A one-dimensional cluster A₂BC with contact forces

The real line holds two bosons A of mass 1, one particle B of mass 5 and one particle C of mass 3. H = Σpᵢ²/2mᵢ + Σgᵢⱼδ(xᵢ − xⱼ) over six pairs (ħ = 1), where g(AA) = −1, g(AB) = −3, g(AC) = −1 and g(BC) = −2. Is A₂BC stable, and where is the bottom E of its spectrum?

Decimal bounds, including those on the margin of stability, are rounded outwards (lower ones down, upper ones up). Percentages come from the printed bounds.

A pair of reduced mass μ has the cusp exp(−κ|x|), with κ = −μg: κ(AA) = 1 × 1/2 = 1/2, κ(AB) = 3 × 5/6 = 5/2, κ(AC) = 1 × 3/4 = 3/4 and κ(BC) = 2 × 15/8 = 15/4. So A₂ is bound at −½ × 1/2 × 1 = −1/4, AB is bound at −½ × 5/2 × 3 = −15/4, AC is bound at −½ × 3/4 × 1 = −3/8 and BC is bound at −½ × 15/4 × 2 = −15/4.

Hall–Post: the internal kinetic energy is the sum of the pairs' relative ones with weights (mᵢ + mⱼ)/10, and each weight divides that pair's energy. That gives E ≥ −(1/4)/(1/5) − 2 × (15/4)/(3/5) − 2 × (3/8)/(2/5) − (15/4)/(4/5) = −325/16 = −20.3125.

Barta: E is at least the least Hψ/ψ of any positive ψ. The product ψ of the six cusps cancels every δ, and decays in each gap at the rate a = Σκ of the pairs spanning it. With vᵢ = −∂ᵢ ln ψ/mᵢ, the six orderings up to reflection have
ordering | a | v | Hψ/ψ = −Σ½mv² | probability
AABC | 15/4, 13/2, 21/4 | −15/4, −11/4, 1/4, 7/4 | −225/32 − 121/32 − 5/32 − 147/32 = −249/16 | 7/32
AACB | 15/4, 13/2, 35/4 | −15/4, −11/4, −3/4, 7/4 | −225/32 − 121/32 − 27/32 − 245/32 = −309/16 | 21/160
ABAC | 15/4, 15/2, 21/4 | −15/4, −3/4, 9/4, 7/4 | −225/32 − 45/32 − 81/32 − 147/32 = −249/16 | 91/480
ABCA | 15/4, 15/2, 15/4 | −15/4, −3/4, 5/4, 15/4 | −225/32 − 45/32 − 75/32 − 225/32 = −285/16 | 637/2400
ACAB | 15/4, 15/2, 35/4 | −15/4, −5/4, −5/4, 7/4 | −225/32 − 75/32 − 25/32 − 245/32 = −285/16 | 91/800
BAAC | 35/4, 15/2, 21/4 | −7/4, 5/4, 9/4, 7/4 | −245/32 − 25/32 − 81/32 − 147/32 = −249/16 | 13/160
The least value, in AACB, proves E ≥ −309/16 = −19.3125. The probabilities go as 1/Πa, and averaging gives E ≤ −10821/640 ≤ −16.9078.

The v need not be a gradient. Squaring ∂ᵢ + mᵢvᵢ proves E ≥ −max Σ½mv² whenever the separation speeds of two neighbours, before and after their exchange, add up to at least −2g: 2 for AA, 6 for AB, 2 for AC and 4 for BC. The optimum rounds to this, with v reversed and negated in mirror images.
ordering | v | Σ½mv²
AABC | −3.83, −2.83, 0.18, 1.92 | 16.9495
AACB | −3.59, −2.59, −0.64, 1.62 | 16.9735
ABAC | −3.85, −0.82, 2.17, 1.92 | 16.9763
ABCA | −3.74, −0.72, 1.28, 3.53 | 16.97785
ACAB | −3.49, −1.3, −1.25, 1.73 | 16.88855
BAAC | −1.83, 1.14, 2.14, 1.95 | 17.0156
In ABCA, for instance, AB has 3.02 + 2.98 = 6 with BACA, BC has 2 + 2 = 4 with ACBA and CA has 2.25 − 0.25 = 2 with ABAC. Hence E ≥ −17.0156.

For an upper bound, let the rate in a gap depend freely on the two groups that it separates: a = 3.7 for A–ABC, 8.7 for B–A₂C, 5.6 for C–A₂B, 6.5 for A₂–BC and 7.6 for AB–AC.
ordering | probability | v | Σ½mv² | contacts Σga
AABC | 0.2124 | −3.7, −2.8, 0.18, 28/15 | 16.07 | −3.7 − 19.5 − 11.2 = −34.4
AACB | 0.1367 | −3.7, −2.8, −11/15, 1.74 | 19.14 | −3.7 − 6.5 − 17.4 = −27.6
ABAC | 0.1817 | −3.7, −0.78, 2, 28/15 | 15.59 | −11.1 − 22.8 − 5.6 = −39.5
ABCA | 0.2750 | −3.7, −0.78, 1.3, 3.7 | 17.75 | −11.1 − 15.2 − 3.7 = −30
ACAB | 0.1169 | −3.7, −1.3, −1.1, 1.74 | 17.55 | −3.7 − 7.6 − 26.1 = −37.4
BAAC | 0.0773 | −1.74, 1.1, 2, 28/15 | 15.40 | −26.1 − 7.6 − 5.6 = −39.3
The unrounded entries give E ≤ −16.9299, and sums of 3, 8 and 24 such functions, with identical particles told apart and then symmetrized, give −16.9344, −16.9417 and −16.9437 (0.69 s).

Against E ≤ −16.9437, relative gaps are 20% for Hall–Post, 14% for Barta and 0.11% for the unrounded v, whose bound is −16.9630 (10 ms). Uncertified, the optimum's multipliers (and the trial state) give probability 0.282 (0.276) to ABCA, 0.205 (0.210) to AABC and 0.173 (0.178) to ABAC, the trial state's three likeliest orderings, while ⟨δ⟩ is 1.89 (1.89) for AA, 3.09 (3.08) for AB, 2.32 (2.32) for AC and 4.44 (4.45) for BC.

The same bound on the fragments gives thresholds of at least −9.4398 for A + ABC, −9 for C + A₂B, −33/8 for AB + AC, −4 for A₂ + BC and at least −1.3349 for B + A₂C. So A₂BC is stable, by at least 7.5039, or about 44% of |E|.